Gap at charge neutrality of a Dirac cone in a rectangular superlattice with plane group p2mm

In the infinite plane, H = σ·p + U + mσz with p = −i∇ and

U = −0.3 C₁
m = 0.5 − 0.5 C₂
C₁ = cos y
C₂ = cos x cos y

The coordinates are the phases of the reciprocal basis vectors b₁ and b₂, the second anticlockwise of the first, and energies are in units of ħ|b₁| times the cone's velocity. Reciprocal vectors G = (h, j) have integer entries, and |G|² = h² + 2j². Number the bands in order as …, −1, 1, …, continuing from the bare cones. Bound Δ = min E₁(k) − max E₋₁(k).

Bounds, including those on ‖W‖ and |k| below, are rounded outwards (lower ones down, upper ones up). Percentages and bounds on Δ come from the printed numbers.

Term-by-term estimates bound the two entries of W = U + mσz: −0.3 ≤ 0.5 − 0.3 C₁ − 0.5 C₂ ≤ 1.3 and −1.3 ≤ −0.5 − 0.3 C₁ + 0.5 C₂ ≤ 0.3. So ‖W‖ ≤ 1.3.

H has no lowest level, so a truncated matrix A gives no bound by itself. In the window |E| < 0.87, and for |k| ≤ 0.867, an omitted wave keeps a margin d = |G| − 0.867 − 1.3 − 0.87. If every d is positive, the omitted block of H − E has an inverse between ±1/d, even while W is being switched on. So by the Schur complement, with N states kept, bands −1 and 1 lie between levels N/2 and N/2 + 1 of A − R and the same levels of A + R, where R = Σ W|p⟩⟨p|W/d over the omitted states. A bound counts only if it falls inside the window. Where a coarse search puts the edges:

states | least d | E₋₁ at Γ, in A | certified | E₁ at Γ, in A | certified
22 | (√6 − 0.867) − 2.17 ≈ −0.59 | −0.4563 | no bound | 0.4563 | no bound
46 | (√11 − 0.867) − 2.17 ≈ 0.28 | −0.4562 | [−0.4572, −0.4551] | 0.4562 | [0.4551, 0.4572]
94 | (√22 − 0.867) − 2.17 ≈ 1.65 | −0.45625 | [−0.45626, −0.45624] | 0.45625 | [0.45624, 0.45626]

The lattice's symmetries, with the spin turned to match and time reversed for each reflection, leave 1/4 of the zone, a quadrilateral with corners Γ = (0, 0), X = (1/2, 0), Y = (0, 1/2) and S = (1/2, 1/2).

k | bare cones | E₋₁ | E₁
Γ | 0, 0 | [−0.457, −0.456] | [0.456, 0.457]
X | −0.50, 0.50 | [−0.613, −0.612] | [0.612, 0.613]
Y | −0.71, 0.71 | [−0.724, −0.723] | [0.723, 0.724]
S | −0.87, 0.87 | [−0.751, −0.750] | [0.750, 0.751]

A is affine in k. On a triangle, the top Ritz value of A + R in the centre's states up to band −1 is convex, and so greatest at a corner. Six triangles give E₋₁ ≤ −0.403:

corners | top Ritz value there
Γ, (0, 1/4), (1/4, 1/4) | −0.403, −0.546, −0.576
Γ, (1/4, 0), (1/4, 1/4) | −0.419, −0.492, −0.560
(0, 1/4), Y, (1/4, 1/4) | −0.551, −0.706, −0.574
(1/4, 0), X, (1/4, 1/4) | −0.496, −0.592, −0.555
(1/4, 1/4), Y, S | −0.583, −0.687, −0.718
(1/4, 1/4), X, S | −0.588, −0.537, −0.708

For E₁, add to A − R a large multiple of the projector on the centre's states up to band −1. By its rank, the least eigenvalue is still at most the level that bounds E₁. That is concave, and so least at a corner. Six triangles give E₁ ≥ 0.403:

corners | least eigenvalue there
Γ, (0, 1/4), (1/4, 1/4) | 0.403, 0.545, 0.576
Γ, (1/4, 0), (1/4, 1/4) | 0.419, 0.492, 0.560
(0, 1/4), Y, (1/4, 1/4) | 0.551, 0.706, 0.574
(1/4, 0), X, (1/4, 1/4) | 0.496, 0.591, 0.554
(1/4, 1/4), Y, S | 0.582, 0.687, 0.717
(1/4, 1/4), X, S | 0.588, 0.536, 0.707

Conversely, E₋₁ ≥ −0.45626 at Γ and E₁ ≤ 0.45626 there too, so Δ ≤ 0.91252. The slack is the distance to that, as a share of its size. Now bisect the worst cell repeatedly, each half keeping its parent's bound if that is better.

triangles | max E₋₁ ≤ | min E₁ ≥ | Δ ≥ | slack | time
6 + 6 | −0.403 | 0.403 | 0.806 | 12% | 0.2 s
24 + 24 | −0.45611 | 0.45611 | 0.91222 | 0.033% | 0.8 s

So 0.91222 ≤ Δ ≤ 0.91252. Discarding the cells whose bounds rule them out puts the maximum within 0.023 of Γ and the minimum within 0.023 of Γ, up to symmetry.